Which solvable potential comes closest to a potential that changes its power?

In the continuum in three dimensions, H = −∇² + V(r) (ħ = 1, mass ½), with V(r) = 4(1 + r²)^(1/4). With n radial nodes, bound the levels (n = 0, ℓ = 3), (n = 2, ℓ = 1), (n = 0, ℓ = 6) and (n = 2, ℓ = 3) by pointwise comparison with solvable potentials. Errors, in brackets, are relative to the kinetic energy.

Bounds are rounded outwards (lower ones down, upper ones up). Errors and the gap come from the printed numbers.

Let U be V plus the centrifugal term. If U − W ≥ c everywhere, min–max puts each level above c plus W's level, and U − W ≤ c puts it below. Each c is proved in interval arithmetic, for rounded parameters. Only some of the forms tried are listed. On each side the last is the best, leaving aside any that barely improves on a simpler one. Errors are measured from the middle of the node count's interval.

For n = 0, ℓ = 3, U = 4(1 + r²)^(1/4) + 12/r², and a validated node count gives 9.1380 < E < 9.1381, with a kinetic energy near 1.69.
- The Coulomb form, W = s(s − 1)/r² − b/r, has the level −b²/(2n + 2s)². With s = 4 and b = 10.2: W = 12/r² − 10.2/r and U − W ≥ 10.509, tightest at r ≈ 3.1. Adding −(10.2/8)² ≈ −1.626 gives E ≥ 8.88 (15%).
- The Pöschl–Teller form, W = α²s(s − 1)/sinh²(αr) − α²b(b + 1) sech²(αr), has the level −α²(b − s − 2n)² if b > s + 2n. With α = 0.19, s = 3.67 and b = 12.6: W = 0.35374029/sinh²(0.19r) − 6.186096 sech²(0.19r) and U − W ≥ 12.0042, tightest at r ≈ 2.4. Adding −(0.19·8.93)² ≈ −2.8788 gives E ≥ 9.125 (0.77%).
- From below, the search found no gain from moving s away from 4 in the Coulomb form.
- The oscillator form, W = s(s − 1)/r² + b²r², has the level b(4n + 2s + 1). With s = 4 and b = 0.383: W = 12/r² + 0.146689r² and U − W ≤ 5.836, tightest at r ≈ 3.4. Adding 0.383·9 ≈ 3.447 gives E ≤ 9.29 (9.0%).
- The trigonometric Rosen–Morse form, W = s(s − 1)α²/sin²(αr) − bα cot(αr), has the level −b²/(2n + 2s)² + α²(n + s)² inside a wall at π/α. With α = 0.27, s = 5.13 and b = 12.2: W = 1.54452501/sin²(0.27r) − 3.294 cot(0.27r) and U − W ≤ 8.6485, tightest at r ≈ 4.3. Adding 1.3851² − (12.2/10.26)² ≈ 0.5046 gives E ≤ 9.154 (0.94%).
- From above, the search found no gain from moving s away from 4 in the oscillator form.
The gap is 1.7%. This is how far the two best curves lie from U:
r | 1.7 | 2.4 | 3.3 | 4.3 | 5.4
probability inside r | 2% | 14% | 50% | 86% | 98%
Pöschl–Teller, below | 0.0736 | 0.0001 | 0.0087 | 0.0037 | 0.0383
trigonometric Rosen–Morse, above | 0.0818 | 0.0037 | 0.0099 | 0.0001 | 0.0543

For n = 2, ℓ = 1, U = 4(1 + r²)^(1/4) + 2/r², and a validated node count gives 10.1631 < E < 10.1632, with a kinetic energy near 1.89.
- Coulomb, with s = 2 and b = 10.2: W = 2/r² − 10.2/r and U − W ≥ 10.509, tightest at r ≈ 3.1. Adding −(10.2/8)² ≈ −1.626 gives E ≥ 8.88 (68%).
- Pöschl–Teller, with α = 0.2, s = 1.83 and b = 12.8: W = 0.060756/sinh²(0.2r) − 7.0656 sech²(0.2r) and U − W ≥ 12.0263, tightest at r ≈ 1.2 and 5.4. Adding −(0.2·6.97)² ≈ −1.9432 gives E ≥ 10.083 (4.2%).
- Oscillator, with s = 2 and b = 0.315: W = 2/r² + 0.099225r² and U − W ≤ 6.58, tightest at r ≈ 4.6. Adding 0.315·13 ≈ 4.095 gives E ≤ 10.68 (27%).
- Trigonometric Rosen–Morse, with α = 0.3, s = 3.09 and b = 8.81: W = 0.581229/sin²(0.3r) − 2.643 cot(0.3r) and U − W ≤ 8.73, tightest at r ≈ 1.2 and 5.4. Adding 1.527² − (8.81/10.18)² ≈ 1.583 gives E ≤ 10.32 (8.3%).

For n = 0, ℓ = 6, U = 4(1 + r²)^(1/4) + 42/r², and a validated node count gives 11.16523 < E < 11.16524, with a kinetic energy near 2.16.
- Coulomb, with s = 7 and b = 20.4: W = 42/r² − 20.4/r and U − W ≥ 13.107, tightest at r ≈ 4.8. Adding −(20.4/14)² ≈ −2.123 gives E ≥ 10.98 (8.6%).
- Pöschl–Teller, with α = 0.14, s = 6.51 and b = 18.6: W = 0.70305396/sinh²(0.14r) − 7.145376 sech²(0.14r) and U − W ≥ 14.02372, tightest at r ≈ 5.7. Adding −(0.14·12.09)² ≈ −2.86489 gives E ≥ 11.1588 (0.30%).
- Oscillator, with s = 7 and b = 0.294: W = 42/r² + 0.086436r² and U − W ≤ 6.872, tightest at r ≈ 5.0. Adding 0.294·15 ≈ 4.410 gives E ≤ 11.29 (5.8%).
- Trigonometric Rosen–Morse, with α = 0.18, s = 8.72 and b = 22.9: W = 2.18111616/sin²(0.18r) − 4.122 cot(0.18r) and U − W ≤ 10.43109, tightest at r ≈ 3.8 and 5.8. Adding 1.5696² − (22.9/17.44)² ≈ 0.73948 gives E ≤ 11.1706 (0.25%).

For n = 2, ℓ = 3, U = 4(1 + r²)^(1/4) + 12/r², and a validated node count gives 11.3500 < E < 11.3501, with a kinetic energy near 2.18.
- Coulomb, with s = 4 and b = 16.9: W = 12/r² − 16.9/r and U − W ≥ 12.334, tightest at r ≈ 4.3. Adding −(16.9/12)² ≈ −1.983 gives E ≥ 10.35 (46%).
- Pöschl–Teller, with α = 0.15, s = 3.63 and b = 18.1: W = 0.21480525/sinh²(0.15r) − 7.778475 sech²(0.15r) and U − W ≥ 13.7666, tightest at r ≈ 6.7. Adding −(0.15·10.47)² ≈ −2.4665 gives E ≥ 11.300 (2.3%).
- Oscillator, with s = 4 and b = 0.269: W = 12/r² + 0.072361r² and U − W ≤ 7.272, tightest at r ≈ 5.7. Adding 0.269·17 ≈ 4.573 gives E ≤ 11.85 (23%).
- Trigonometric Rosen–Morse, with α = 0.21, s = 5.57 and b = 16.7: W = 1.12256109/sin²(0.21r) − 3.507 cot(0.21r) and U − W ≤ 10.1048, tightest at r ≈ 6.8. Adding 1.5897² − (16.7/15.14)² ≈ 1.3105 gives E ≤ 11.416 (3.0%).

By these comparisons, the step from (n = 0, ℓ = 3) up to (n = 2, ℓ = 1) is between 0.92 and 1.20, which proves their order.